The saturation field of the extended Hubbard model on a chain with triangles, four-rings, pentagons and four sites per cell

Spin-½ electrons move on an infinite one-dimensional lattice with sites A, B, C and D in each cell. Each cell's bonds, with the far end's cell offset in brackets, are of four types:
  α: A–B, B–D
  β: A–D
  γ: C–D, A–C(1)
  δ: B–A(1), D–B(1)
Coordination numbers are 4 for A, B and D, and 2 for C.

  H = Σ_bonds [−t T_ij + V n_i n_j] + Σ_sites U d_i,

with T_ij = Σ_σ (c†_iσ c_jσ + h.c.), n_i = n_i↑ + n_i↓ and d_i = n_i↑ n_i↓. Here t = 1, V = 1 and U = 8. There is n = 1 electron per site. A field adds −ω times the total Sᶻ. What is the least ω = ω_c at which the state with all spins up is a ground state?

Bounds are rounded outwards (lower ones down, upper ones up), and Lanczos's values of Δ up. Percentages come from the printed bounds.

A lower bound on ω_c. The polarized state cannot hop, and is an eigenstate of H with energy 1.75 per site. If one flipped spin changes H by Δ, a dilute gas of them wins for ω < −Δ. Apply −2 S⁻_A + 3 S⁻_B + S⁻_C − 2 S⁻_D, summed over the cells R with phase exp(ikR) at k = 0. Lanczos's recursion from this state has the diagonal elements 0, 7, 59553/7573, ≈7.9704, ≈7.8220 and squared couplings 118/9, 7573/531, ≈10.983, ≈15.223. Numbers marked ≈ are rounded from exact fractions, which the later steps use. Two vectors give Δ = 3.5 − √(12.25 + 118/9) ≤ −1.5359, and further ones −1.7922, −1.8296 and −1.8379.
A larger basis has every configuration, up to translation, that H reaches in a few steps from a flip within one site. With 148 of them, the lowest Δ is about −1.840 at k = 0, −1.823 at π/6, −1.785 at π/3, −1.742 at π/2, −1.683 at 2π/3, −1.602 at 5π/6 and −1.552 at π. At k = 0 the proved bounds are:
steps | configurations | ω_c is at least
1 | 18 | 1.5713
2 | 46 | 1.8168
3 | 74 | 1.8382
4 | 100 | 1.8395
6 | 148 | 1.8396
Going on to 292 configurations adds nothing at this precision.
The flip can also fall apart. A hole at k = 0 changes H by at most −6.5615, and a distant down electron at k = 0 by at most 8.0000, which together prove nothing.

An upper bound. Spread the terms of one cell of H − ωSᶻ − μ Σ n_i over equivalent places in a cluster operator h, or in several (I, II, …). The whole is then a positive sum of symmetric copies of these, so if all spins up is lowest in each, it is an exact ground state. The table has the least ω for which this was proved, with each type of term's total shared equally and with the shares optimized. In equal sharing, each of several clusters counts once for every symmetric copy that it has per cell. The equivalent sites are A ~ D. Sites are named by position, so B1 is site B of cell 1.
row | sites | bonds | equal weights | optimized | excess over 1.8396 | seconds
(a) | A0 D0; A0 B0; A0 C1; B0 A1 | 1β; 1α; 1γ; 1δ | 6.247 | 5.340 | 190% | 0.2
(b) | A0 B0 D0; B0 A1 C2 | 2α 1β; 1γ 1δ | 4.595 | 3.643 | 98% | 0.2
(c) | A0 B0 C0 D0; A0 B0 D0 A1 | 2α 1β 1γ; 2α 1β 1δ | 7.619 | 3.178 | 73% | 0.6
(d) | A0 B0 C0 D0; A0 C1 D1 B2 | 2α 1β 1γ; 2γ 1δ | 6.516 | 3.469 | 89% | 0.6
(e) | A0 B0 D0 A1 C1 | 2α 1β 1γ 1δ | 3.907 | 3.075 | 67% | 0.4
(f) | A0 B0 C0 D0 B1 | 2α 1β 1γ 1δ | 4.826 | 2.681 | 46% | 0.4
(g) | A0 B0 D0 A1 B1 C1 | 3α 1β 1γ 2δ | 3.711 | 2.775 | 51% | 0.9
(h) | A0 A1 B1 C1 D1 B2 | 2α 1β 2γ 1δ | 6.360 | 2.578 | 40% | 1
(i) | A0 B0 D0 A1 B1 C1 D1 | 4α 2β 2γ 2δ | 2.910 | 2.405 | 31% | 3
(j) | B0 D0 A1 B1 D1 A2 C2 | 3α 1β 1γ 3δ | 5.984 | 2.337 | 27% | 4

Row (b), with sites numbered from 1 as listed, has bonds α 12 23, β 13 in I and γ 23, δ 12 in II. At ω = 3.65 and μ = 7.036, take
  h on I = −2(T_12 + T_23)/2 − T_13 + 6.74(d_1 + d_3)/2 + 5.058 d_2 + 2(n_1 n_2 + n_2 n_3)/2 + n_1 n_3 − 5.35(n_1 + n_3)/2 − 3.52 n_2 − 3.329(Sᶻ_1 + Sᶻ_3)/2 − 1.412 Sᶻ_2.
  h on II = −2 T_23 − 2 T_12 + 9.26 d_2 + 2.942 d_1 + 8 d_3 + 2 n_2 n_3 + 2 n_1 n_2 − 8.722 n_2 − 3.516 n_1 − 7.036 n_3 − 3.971 Sᶻ_2 − 2.238 Sᶻ_1 − 3.65 Sᶻ_3.
All spins up has −8.2405 and −20.2035. With Sᶻ lower by ½, 1, 3/2, … the lowest levels exceed that by about 0.51, 0.003, 0.005, 1.44, 3.58, 4.74 on I; 1.50, 0.005, 2.81, 3.04, 8.47, 9.86 on II. So ω_c ≤ 3.65. The table's 3.643 has a separate certificate, not shown, with less rounded coefficients.

Row (e) has bonds α 12 23, β 13, γ 15, δ 24. At ω = 3.08 and μ = 7.642, take
  h = −1.064 T_12 − 0.936 T_23 − T_13 − 2 T_15 − 2 T_24 + 9.753 d_1 − 0.05 d_3 + 6.297 d_4 + 8 d_2 + 8 d_5 + 3.355 n_1 n_2 − 1.355 n_2 n_3 + n_1 n_3 + 2 n_1 n_5 + 2 n_2 n_4 − 10.911 n_1 + 0.544 n_3 − 4.917 n_4 − 7.642 n_2 − 7.642 n_5 − 2.653 Sᶻ_1 − 1.177 Sᶻ_3 − 2.33 Sᶻ_4 − 3.08 Sᶻ_2 − 3.08 Sᶻ_5.
All spins up has −29.728. The levels exceed that by about 0.07, 0.004, 0.006, 0.33, 1.17, 1.96, 5.41, 6.81, 10.99, 12.32. So ω_c ≤ 3.08. The table's 3.075 has a separate certificate.

Row (f) has bonds α 12 24, β 14, γ 34, δ 45. At ω = 2.69 and μ = 7.952, take
  h = −0.944 T_12 − 1.056 T_24 − T_14 − 2 T_34 − 2 T_45 + 0.265 d_1 + 15.735 d_4 + 3.969 d_2 + 4.031 d_5 + 8 d_3 − 1.888 n_1 n_2 + 3.888 n_2 n_4 + n_1 n_4 + 2 n_3 n_4 + 2 n_4 n_5 + 0.711 n_1 − 16.615 n_4 − 3.883 n_2 − 4.069 n_5 − 7.952 n_3 − 1.036 Sᶻ_1 − 4.344 Sᶻ_4 − 1.143 Sᶻ_2 − 1.547 Sᶻ_5 − 2.69 Sᶻ_3.
All spins up has −30.188. The levels exceed that by about 0.004, 0.006, 0.01, 0.33, 1.10, 2.02, 3.26, 4.11, 9.44, 10.76. So ω_c ≤ 2.69. The table's 2.681 has a separate certificate.

Row (j) is best, and equal weights reach only 2.91. Result: 1.8396 ≤ ω_c ≤ 2.337. So no larger complex can lie more than 0.4974 per flip below the best of the trial states. The upper bound comes from row (j), by a separate certificate that is not shown.